Power iteration with two-sided bounds for Rydberg atoms with blockade on a square with a triangular roof

The bonds ⟨ij⟩ are 1–2, 1–4, 1–5, 2–3, 2–5, 3–4. Each atom is 0 or 1 (excited, at energy δ), and bonded atoms are never both excited. Each allowed flip has amplitude −g. Enclose the lowest eigenvalue E₀ for
  (a) g = 1; δ = 1
  (b) g = 2; δ = 1
  (c) g = 2; δ = 2 on sites 1, 2 and −1 elsewhere
  (d) g = 1; δ = −1

Bounds are rounded outwards (lower ones down, upper ones up). Percentages come from the rounded numbers as printed.

(a) No off-diagonal element is positive, so by Perron–Frobenius some ground state is nonnegative and has every symmetry. Up to the site permutation (1 2)(3 4), the amplitudes (with their weights) are ψ₁ on 00000 (1), ψ₂ on 10000 (2), ψ₃ on 00100 (2), ψ₄ on 00001 (1), ψ₅ on 10100 (2), ψ₆ on 00101 (2). The weight w counts the configurations that share an amplitude. H is symmetric for the squared norm Σ wψ², and ⟨H⟩ = Σ wψ(Hψ)/Σ wψ². On the amplitudes, H acts as
  (Hψ)₁ = −2ψ₂ − 2ψ₃ − ψ₄
  (Hψ)₂ = −ψ₁ + ψ₂ − ψ₅
  (Hψ)₃ = −ψ₁ + ψ₃ − ψ₅ − ψ₆
  (Hψ)₄ = −ψ₁ + ψ₄ − 2ψ₆
  (Hψ)₅ = −ψ₂ − ψ₃ + 2ψ₅
  (Hψ)₆ = −ψ₃ − ψ₄ + 2ψ₆

For any positive ψ, E₀ lies between the least and the greatest ratio Hψ/ψ (Collatz–Wielandt), taken entry by entry. A well-chosen constant minus H amplifies the ground state. Apply 2 − H repeatedly, removing common factors. Each row gives valid bounds, rounded outwards, with the first entry that sets each, and the best are kept:
ψ | Hψ | least ratio | greatest ratio
(1, 1, 1, 1, 1, 1) | (−5, −1, −2, −2, 0, 0) | −5.0000 (ψ₁) | 0.0000 (ψ₅)
(7, 3, 4, 4, 2, 2) | (−18, −6, −7, −7, −3, −4) | −2.5715 (ψ₁) | −1.5000 (ψ₅)
(32, 12, 15, 15, 7, 8) | (−69, −27, −32, −33, −13, −14) | −2.2500 (ψ₂) | −1.7500 (ψ₆)
(133, 51, 62, 63, 27, 30) | (−289, −109, −128, −130, −59, −65) | −2.1852 (ψ₅) | −2.0634 (ψ₄)
(555, 211, 252, 256, 113, 125) | (−1182, −457, −541, −549, −237, −258) | −2.1659 (ψ₂) | −2.0640 (ψ₆)
The last ψ has ⟨H⟩ = −1380134/646399 ≤ −2.1351.

Hence −2.1659 ≤ E₀ ≤ −2.1351, a gap of 1.4% of the trial energy's depth below the best unsymmetrized configuration (at 0). Numerically (uncertified) E₀ ≈ −2.1352, so the lower bound has over 99% of the slack.

(b) Now
  (Hψ)₁ = −4ψ₂ − 4ψ₃ − 2ψ₄
  (Hψ)₂ = −2ψ₁ + ψ₂ − 2ψ₅
  (Hψ)₃ = −2ψ₁ + ψ₃ − 2ψ₅ − 2ψ₆
  (Hψ)₄ = −2ψ₁ + ψ₄ − 4ψ₆
  (Hψ)₅ = −2ψ₂ − 2ψ₃ + 2ψ₅
  (Hψ)₆ = −2ψ₃ − 2ψ₄ + 2ψ₆

Apply 3 − H repeatedly:
ψ | Hψ | least ratio | greatest ratio
(1, 1, 1, 1, 1, 1) | (−10, −3, −5, −5, −2, −2) | −10.0000 (ψ₁) | −2.0000 (ψ₅)
(13, 6, 8, 8, 5, 5) | (−72, −30, −38, −38, −18, −22) | −5.5385 (ψ₁) | −3.6000 (ψ₅)
(111, 48, 62, 62, 33, 37) | (−564, −240, −300, −308, −154, −174) | −5.0811 (ψ₁) | −4.6666 (ψ₅)
(897, 384, 486, 494, 253, 285) | (−4468, −1916, −2384, −2440, −1234, −1390) | −4.9896 (ψ₂) | −4.8771 (ψ₆)
The last ψ has ⟨H⟩ = −10418596/2106417 ≤ −4.9461.

Hence −4.9896 ≤ E₀ ≤ −4.9461, a gap of 0.88% of the trial energy's depth below the best unsymmetrized configuration (at 0). Numerically E₀ ≈ −4.9465, so the lower bound has over 99% of the slack.

(c) Now
  (Hψ)₁ = −4ψ₂ − 4ψ₃ − 2ψ₄
  (Hψ)₂ = −2ψ₁ + 2ψ₂ − 2ψ₅
  (Hψ)₃ = −2ψ₁ − ψ₃ − 2ψ₅ − 2ψ₆
  (Hψ)₄ = −2ψ₁ − ψ₄ − 4ψ₆
  (Hψ)₅ = −2ψ₂ − 2ψ₃ + ψ₅
  (Hψ)₆ = −2ψ₃ − 2ψ₄ − 2ψ₆

Apply 2 − H repeatedly:
ψ | Hψ | least ratio | greatest ratio
(1, 1, 1, 1, 1, 1) | (−10, −2, −7, −7, −3, −6) | −10.0000 (ψ₁) | −2.0000 (ψ₂)
(12, 4, 9, 9, 5, 8) | (−70, −26, −59, −65, −21, −52) | −7.2223 (ψ₄) | −4.2000 (ψ₅)
(94, 34, 77, 83, 31, 68) | (−610, −182, −463, −543, −191, −456) | −6.7059 (ψ₆) | −5.3529 (ψ₂)
(798, 250, 617, 709, 253, 592) | (−4886, −1602, −3903, −4673, −1481, −3836) | −6.5910 (ψ₄) | −5.8537 (ψ₅)
The last ψ has ⟨H⟩ = −18120697/2854809 ≤ −6.3474.

Hence −6.5910 ≤ E₀ ≤ −6.3474, a gap of 5.6% of the trial energy's depth below the best unsymmetrized configuration (at −2). Numerically E₀ ≈ −6.3557, so the lower bound has 97% of the slack.

(d) Now
  (Hψ)₁ = −2ψ₂ − 2ψ₃ − ψ₄
  (Hψ)₂ = −ψ₁ − ψ₂ − ψ₅
  (Hψ)₃ = −ψ₁ − ψ₃ − ψ₅ − ψ₆
  (Hψ)₄ = −ψ₁ − ψ₄ − 2ψ₆
  (Hψ)₅ = −ψ₂ − ψ₃ − 2ψ₅
  (Hψ)₆ = −ψ₃ − ψ₄ − 2ψ₆

Apply 1 − H repeatedly:
ψ | Hψ | least ratio | greatest ratio
(1, 1, 1, 1, 1, 1) | (−5, −3, −4, −4, −4, −4) | −5.0000 (ψ₁) | −3.0000 (ψ₂)
(6, 4, 5, 5, 5, 5) | (−23, −15, −21, −21, −19, −20) | −4.2000 (ψ₃) | −3.7500 (ψ₂)
(29, 19, 26, 26, 24, 25) | (−116, −72, −104, −105, −93, −102) | −4.0800 (ψ₆) | −3.7894 (ψ₂)
(145, 91, 130, 131, 117, 127) | (−573, −353, −519, −530, −455, −515) | −4.0552 (ψ₆) | −3.8791 (ψ₂)
(718, 444, 649, 661, 572, 642) | (−2847, −1734, −2581, −2663, −2237, −2594) | −4.0405 (ψ₆) | −3.9054 (ψ₂)
The last ψ has ⟨H⟩ = −14584143/3667815 ≤ −3.9762.

Hence −4.0405 ≤ E₀ ≤ −3.9762, a gap of 3.3% of the trial energy's depth below the best unsymmetrized configuration (at −2). Numerically E₀ ≈ −3.9785, so the lower bound has 96% of the slack.